Exactly solvable pieces for the spin-1 Heisenberg model on a modulated body-centred cubic lattice, J = (1/2, 1, 2/3)

Spins 1 sit on an infinite body-centred cubic lattice with a periodic pattern of couplings. Its 3D cell has four sites (A1 to A4), and A3(−1,−1,0) is A3 shifted by (−1,−1,0) cells. Each cell's 16 bonds form three symmetry classes:
class 1, J₁ = 1/2: A1–A3, A1–A3(−1,−1,0), A2–A4, A2–A4(−1,1,0) (making chains)
class 2, J₂ = 1: A1–A3(−1,0,0), A1–A3(0,−1,0), A2–A4(−1,0,0), A2–A4(0,1,0) (making chains)
class 3, J₃ = 2/3: A1–A2, A1–A2(−1,0,0), A1–A2(0,−1,0), A1–A2(−1,−1,0), A3–A4(0,0,1), A3–A4(−1,0,1), A3–A4(0,1,1), A3–A4(−1,1,1) (making sheets)
H = Σ J Sᵢ·Sⱼ counts each bond once, with ħ = 1. Bound the ground-state energy per site, e.

Decimal bounds are rounded outwards (lower ones down, upper ones up). Gaps and percentages come from the printed numbers.

Let cₖ be the mean of ⟨S·S⟩ over class k. The classes have 1, 1 and 2 bonds per site, so e = (1/2)c₁ + c₂ + (4/3)c₃. An operator inequality on a small piece, averaged over its symmetry copies, constrains c₁, c₂ and c₃ in any state. Minimizing e under such constraints gives a lower bound. A piece's sites are numbered as listed, and a sum of spins shares its letter with its quantum number.

Single bonds allow −2 ≤ c₁, c₂, c₃ ≤ 1, so e ≥ −17/3, with the optimum c = (−2, −2, −2).

Stars.
(a) On the four-arm star {A1, A3, A3(−1,0,0), A3(0,−1,0), A3(−1,−1,0)}, K = S₂+S₃+S₄+S₅ and T = S₁+K give S₁·K = (1/2)T(T+1) − (1/2)K(K+1) − 1, with minimum −5 at (K, T) = (4, 3) (next −4 at (3, 2), then −3 at (2, 1)). Its bonds 1–2, 1–5 (class 1) and 1–3, 1–4 (class 2) give 2c₁ + 2c₂ ≥ −5, which the last optimum's −8 violates.
(b) On the six-arm star {A1, A2, A2(−1,0,0), A2(0,−1,0), A3(−1,0,0), A3(0,−1,0), A2(−1,−1,0)}, K = S₂+…+S₇ and T = S₁+K give S₁·K = (1/2)T(T+1) − (1/2)K(K+1) − 1, with minimum −7 at (K, T) = (6, 5) (next −6 at (5, 4), then −5 at (4, 3)). Its bonds 1–5, 1–6 (class 2) and 1–2, 1–3, 1–4, 1–7 (class 3) give 2c₂ + 4c₃ ≥ −7, which the last optimum's −12 violates.
(c) On the eight-arm star {A1, A2, A3, A2(−1,0,0), A2(0,−1,0), A3(−1,0,0), A3(0,−1,0), A2(−1,−1,0), A3(−1,−1,0)}, K = S₂+…+S₉ and T = S₁+K give S₁·K = (1/2)T(T+1) − (1/2)K(K+1) − 1, with minimum −9 at (K, T) = (8, 7) (next −8 at (7, 6), then −7 at (6, 5)). Its bonds 1–3, 1–9 (class 1), 1–6, 1–7 (class 2) and 1–2, 1–4, 1–5, 1–8 (class 3) give 2c₁ + 2c₂ + 4c₃ ≥ −9, which the last optimum's −16 violates.
By (a), (b) and (c), e = (1/6)(2c₁ + 2c₂) + (1/4)(2c₂ + 4c₃) + (1/12)(2c₁ + 2c₂ + 4c₃) ≥ −5/6 − 7/4 − 3/4 = −10/3, now at c = (−1, −3/2, −1).

Complete multipartite pieces.
(d) On the square {A1, A4(−1,0,0), A2, A2(−1,−1,0)} (opposite corners first), K = S₁+S₂, L = S₃+S₄ and T = K+L give K·L = (1/2)T(T+1) − (1/2)L(L+1) − (1/2)K(K+1), with minimum −6 at (K, L, T) = (2, 2, 0) (next −5 at (2, 2, 1)). Its bonds 2–3, 2–4 (class 2) and 1–3, 1–4 (class 3) give 2c₂ + 2c₃ ≥ −6, which the last optimum's −5 satisfies.
They gain nothing, as c = (−1, −3/2, −1) still satisfies all 9 inequalities kept for these pieces. The others aren't listed here.

Trial states give upper bounds.
Put A2 and A3 down and A1 and A4 up in every cell. Then 4 of 4, 4 of 4 and 8 of 8 bonds are antiparallel, so c = (−1, −1, −1) and e ≤ −17/6 < −2.8333.
On each antiparallel bond, with i up and j down, now apply exp(−2iθ SˣᵢSʸⱼ), and write s = sin θ, u = cos θ. These gates commute, and a partner of spin S shortens a site's mean spin by u^(2S). Summing 2S over a site's partners gives m = 16. With g = uᵐ⁻¹, a gated bond's ⟨S·S⟩ is multiplied by gᵢgⱼ + s(gᵢ + gⱼ):
  c₁ = −u³⁰ − 2su¹⁵
  c₂ = −u³⁰ − 2su¹⁵
  c₃ = −u³⁰ − 2su¹⁵
At s = 0.06, c ≈ (−1.06414, −1.06414, −1.06414) and e ≤ −3.0150.

Each row keeps the pieces above it, except in the last column. Gaps run from the exact fractions above to the −3.0150 of the gated state, relative to its magnitude.
pieces added | inequalities kept for these pieces (the strongest for each left side) | e ≥ | gap | e ≥ from these and single bonds
single bonds | 6 | −5.6667 | 88% | −5.6667
stars | 18 | −3.3334 | 11% | −3.3334
complete multipartite pieces | 9 | −3.3334 | 11% | −3.8334
The last column also rests on:
  2c₁ + 2c₂ + 2c₃ ≥ −8, from equal weights on the complete bipartite graph of 2 + 3 sites {A1, A1(1,0,0), A2, A3, A3(0,−1,0)}
  c₁ + 2c₂ + 3c₃ ≥ −8, from equal weights on the complete bipartite graph of 2 + 3 sites {A1, A4(−1,0,0), A2, A2(−1,0,0), A2(−1,−1,0)}
  for complete multipartite pieces, e = (1/12)(2c₂ + 2c₃) + (1/12)(2c₁ + 2c₂ + 2c₃) + (1/3)(c₁ + 2c₂ + 3c₃) ≥ −1/2 − 2/3 − 8/3 = −23/6
Of the inequalities kept in all rows together, 21 aren't printed above, as no bound in the table needs them.

So −3.3334 ≤ e ≤ −3.0150. The gated state leaves slack 0.7434 in (a), 0.6152 in (b) and 0.4869 in (c). Multiplied by 1/6, 1/4 and 1/12, that is 39%, 48% and 13% of the gap of 0.3184. With e ≤ −3.0150, single bonds and the lettered inequalities force −1.637 ≤ c₁ ≤ −0.030; c₂ ≤ −0.545; −1.478 ≤ c₃ ≤ −0.573.

Varying J₁ alone also uses:
  2c₁ + 2c₃ ≥ −5, from equal weights on the four-arm star {A1, A2, A3, A2(−1,0,0), A3(−1,−1,0)}
  2c₂ + 2c₃ ≥ −5, from equal weights on the four-arm star {A1, A2, A2(−1,0,0), A3(−1,0,0), A3(0,−1,0)}
The bound is then a broken line:
J₁ | optimal c | e ≥
0 to 1 | (−1, −3/2, −1) | −17/6 − J₁
1 to 2 | (−3/2, −1, −1) | −7/3 − (3/2)J₁